Is there a gap in a qutrit chain with the moves 020 ↔ 212 and 120 ↔ 201?

Each site of an infinite chain has the states |0⟩, |1⟩, |2⟩, and H = Σhᵢ, where hᵢ acts on 3 consecutive sites as P₁ + P₂ + (1/2)P₃, with orthogonal projectors on
P₁: 2|020⟩ − |212⟩
P₂: 2|120⟩ − |201⟩
P₃: |221⟩
Bound Δ, the infimum of the positive spectrum over all finite defects and domain walls between zero-energy states.

All bounds are rounded outwards (lower ones down, upper ones up). The percentage width comes from the printed bounds, as does the percentage after “at least”, which is rounded down.

The moves conserve the count N(1) − N(2). Up to period 3, the repeating patterns on which no term acts are 0, 1, 2, 01, 001, 011, 021, 022 and 112.

Upper bounds. H maps a finite defect in such patterns only to other shapes and positions of it, and any positive level among these is at least Δ. A search of thousands of defects for low levels gave these examples:
- …222 01 000…, …222 12 000… and …222 02 000… form a closed class, which stays in place. On it 10H = [[2,−4,0], [−4,15,−4], [0,−4,8]]. Here the lowest level is at most 0.06813, a root of 50x³ − 125x² + 67x − 4.
- …000 202 000…, …000 2122 000…, …000 2212 000… and …000 22201 000… form a closed class, which stays in place. On it 10H = [[16,−4,−4,0], [−4,2,0,0], [−4,0,15,−4], [0,0,−4,2]]. Here the lowest level is at most 0.05365, a root of 250x⁴ − 875x³ + 800x² − 115x + 4.
- …000 12002 000… belongs to a closed class of 15 shapes, which stays in place. Here the lowest level is at most 0.04618.
- …000 120220 111… reaches more than 1000 shapes. Keeping 3, 10, 40, 200, 1000 of them, always adding the narrowest neighbour (widths up to 7, 8, 11, 22, 47), and minimizing ⟨H²⟩/⟨H⟩, which ignores zero modes, gives Δ ≤ 0.836, 0.585, 0.0506, 0.0436, 0.0436.

On 4 sites, h₁+h₂ splits the strings on which it acts into connected classes:
0020 0212 (and 4 more with this spectrum): [[4,−2], [−2,1]]/5, eigenvalues 0, 1
0120 0201 2121 (and 2 more with this spectrum): [[4,−2,0], [−2,5,−2], [0,−2,1]]/5, eigenvalues 0, 3/5, 7/5
0221 (and 4 more with this spectrum): 1/2
2020 2212: [[8,−4], [−4,7]]/10, characteristic polynomial 10x² − 15x + 4, eigenvalues (15 − √65)/20, (15 + √65)/20

On 5 sites, h₁+h₂+h₃ has these lowest classes:
00221 (and 19 more with this spectrum): 1/2
01120 01201 02011 21211 (and 1 more with this spectrum): [[4,−2,0,0], [−2,5,−2,0], [0,−2,5,−2], [0,0,−2,1]]/5, characteristic polynomial x(x − 1)(25x² − 50x + 17), eigenvalues 0, (5 − 2√2)/5, 1, (5 + 2√2)/5
02001 21120 21201 22011: [[4,0,−2,0], [0,4,−2,0], [−2,−2,6,−2], [0,0,−2,1]]/5, characteristic polynomial x(5x − 4)(25x² − 55x + 22), eigenvalues 0, (11 − √33)/10, 4/5, (11 + √33)/10
02020 02212 21220: [[16,−4,−4], [−4,7,0], [−4,0,2]]/10, characteristic polynomial 50x³ − 125x² + 63x − 4, eigenvalues 0.0740, 0.588, 1.84
02021 21221 (and 2 more with this spectrum): [[8,−4], [−4,7]]/10, characteristic polynomial 10x² − 15x + 4, eigenvalues (15 − √65)/20, (15 + √65)/20
12020 12212 20120 20201 22121: [[16,−4,−4,0,0], [−4,7,0,0,0], [−4,0,10,−4,0], [0,0,−4,10,−4], [0,0,0,−4,7]]/10, characteristic polynomial 2500x⁵ − 12500x⁴ + 22725x³ − 18550x² + 6761x − 876, eigenvalues 0.298, 0.521, 0.819, 1.42, …
20200 22120 22201: [[8,−4,0], [−4,15,−4], [0,−4,2]]/10, characteristic polynomial 50x³ − 125x² + 67x − 4, eigenvalues 0.0681, 0.664, 1.77

Lower bounds. Let εₘ be the least nonzero level of m consecutive terms with open ends. Terms more than 2 apart commute, so their products are ≥ 0, and ‖h‖ ≤ 1. Squaring the block and adding its translates, as Knabe did, then gives Δ ≥ (mεₘ − 2²)/(m − 2), which no length below makes positive. More flexibly, a semidefinite program makes Σᵢⱼhᵢhⱼ/(m − |i − j|) − γΣhᵢ/m + Y⊗1 − 1⊗Y ≥ 0 on the block, where Y acts on the excited states of m − 1 terms, within each class of strings that they connect. Over all translates Y cancels and only distant products are missing, so H² ≥ γH and Δ ≥ γ.
m | largest matrix | εₘ ≥ | in the class of | unknowns in Y | γ | seconds
3 | 5 | 0.0681 | 20200 | 22 | fails (≈ −0.68) | 0.04
4 | 9 | 0.0536 | 020200 | 120 | fails (≈ −0.060) | 0.1
5 | 14 | 0.0536 | 0020200 | 563 | 0.0230 | 2
6 | 24 | 0.0464 | 01200200 | 2426 | 0.0417 | 11

What mattered at m = 5. Each version of that inequality is limited by a worst block state (uncertified), whose products at distance 0, 1, … add up to about the best γ, in units of its energy. With Y = 0 it has 3, <1, 43, 8, 46% of its energy on successive terms, whereas Y forces equal shares.
version | % of its energy in the leading parts of h | products by distance | γ
Y = 0 | P₁: 92, P₃: 8, the rest: <1 | 0.961, −0.159, −1.261, ≈0, ≈0 | none
no products beyond distance 2 | P₁: 71, P₃: 24, P₂: 5 | 0.881, −0.298, −0.676 | none
full | P₃: 46, P₁: 28, P₂: 26 | 0.7726, −0.0845, −0.6734, 0.0054, 0.0029 | 0.0230

So 0.0417 ≤ Δ ≤ 0.0436, a width of 4.4% of the upper bound. The level ε₆ exceeds Δ by at least 6.4%.